Spectral gap of a quantum graph with nine vertices and 15 wires

The wires are BE, DF, GH, GI of length 1; AI, CI, EG of length 2; AF, DH of length 3; AB, BC, BD, CH, DI, EF of length 4. The Hamiltonian is −d²/dx², with ψ continuous and outgoing slopes that add up to zero at each vertex, so λ₁ = 0. Bound the gap λ₂. Then enclose the next levels.

Bounds are rounded outwards (lower ones down, upper ones up). Percentages and ratios come from the printed bounds.

No single cut disconnects the graph, so rearrangement compares it with a ring of the same length 40: λ₂ ≥ π²/400 ≥ 0.0246.

From above, take ψ linear on each wire, with A = −4, B = −2, C = 9, D = −4, E = −2, F = −6, G = 3, H = 5, I = 3.

wire | ℓ | ∫ψ′² | ∫ψ | ∫ψ²
AB | 4 | 1 | −12 | 112/3
AF | 3 | 4/3 | −15 | 76
AI | 2 | 49/2 | −1 | 26/3
BC | 4 | 121/4 | 14 | 268/3
BD | 4 | 1 | −12 | 112/3
BE | 1 | 0 | −2 | 4
CH | 4 | 4 | 28 | 604/3
CI | 2 | 18 | 12 | 78
DF | 1 | 4 | −5 | 76/3
DH | 3 | 27 | 3/2 | 21
DI | 4 | 49/4 | −2 | 52/3
EF | 4 | 4 | −16 | 208/3
EG | 2 | 25/2 | 1 | 14/3
GH | 1 | 4 | 4 | 49/3
GI | 1 | 0 | 3 | 9
all | 40 | 863/6 | −3/2 | 695

With its mean removed, λ₂ ≤ (863/6)/(695 − (−3/2)²/40) = 69040/333573 ≤ 0.2070.

On all such functions, ∫ψ′² − 0.18∫ψ² has the diagonal (0.5433, 0.97, 0.4, 1.113, 1.33, 1.103, 2.26, 1.103, 1.71) and the off-diagonals −1.03 for ℓ = 1, −0.56 for ℓ = 2, −0.4233 for ℓ = 3 and −0.37 for ℓ = 4. Of its pivots 0.543, 0.718, 0.209, 0.749, −2.87, 1.26, 2.11, 0.555, 1.05, one is negative, so these functions' gap exceeds 0.18. The rest of a general ψ vanishes at the vertices, adds its energy without a cross term, and costs at least π²/16. By Cauchy–Schwarz, 1/λ₂ ≤ 1/0.18 + 16/π², so λ₂ ≥ 0.1393. Dividing the wires into equal elements, the same two arguments give:

length | nodes | lower | upper | width/upper | time
1 | 34 | 0.1708 | 0.1739 | 1.8% | 4 ms
1/2 | 74 | 0.17123 | 0.17199 | 0.44% | 7 ms
1/4 | 154 | 0.17133 | 0.17153 | 0.12% | 20 ms
1/8 | 314 | 0.171361 | 0.171408 | 0.027% | 70 ms

On a wire of length ℓ, a solution of energy k² is fixed by its end values, which allows an exact count. The number of levels below k² is Σ⌊kℓ/π⌋ plus the number of negative Gaussian pivots of the vertex matrix with diagonal Σ cot kℓ and off-diagonals −1/sin kℓ.

Here every kℓ is below π, so only the pivots count.

k | pivots, A to I | count
0.41396 | 1.17, 1.16, −0.118, 7.92, 13.5, 1.61, 5.02, 0.682, 0.0022 | 1
0.41397 | 1.17, 1.16, −0.119, 7.90, 13.5, 1.61, 5.02, 0.681, −0.00064 | 2

The count alone gives 0.1713628 ≤ λ₂ ≤ 0.1713712, and its lower bound is 7.0 times the first one.

The same count encloses the next levels, here beside Friedlander's lower bound (nπ/80)² and the levels ((n − 1)π/40)² of an interval, which are no bound in general.

n | Friedlander | interval | lower | upper
3 | 0.0138 | 0.0247 | 0.2268 | 0.2269
4 | 0.0246 | 0.0555 | 0.2745 | 0.2746
5 | 0.0385 | 0.0987 | 0.3595 | 0.3596
6 | 0.0555 | 0.154 | 0.4206 | 0.4207
7 | 0.0755 | 0.222 | 0.4494 | 0.4495
8 | 0.0986 | 0.302 | 0.7048 | 0.7049
9 | 0.124 | 0.395 | 0.7338 | 0.7339
10 | 0.154 | 0.500 | 0.9585 | 0.9586
11 | 0.186 | 0.617 | 1.187 | 1.189
12 | 0.222 | 0.746 | 1.233 | 1.234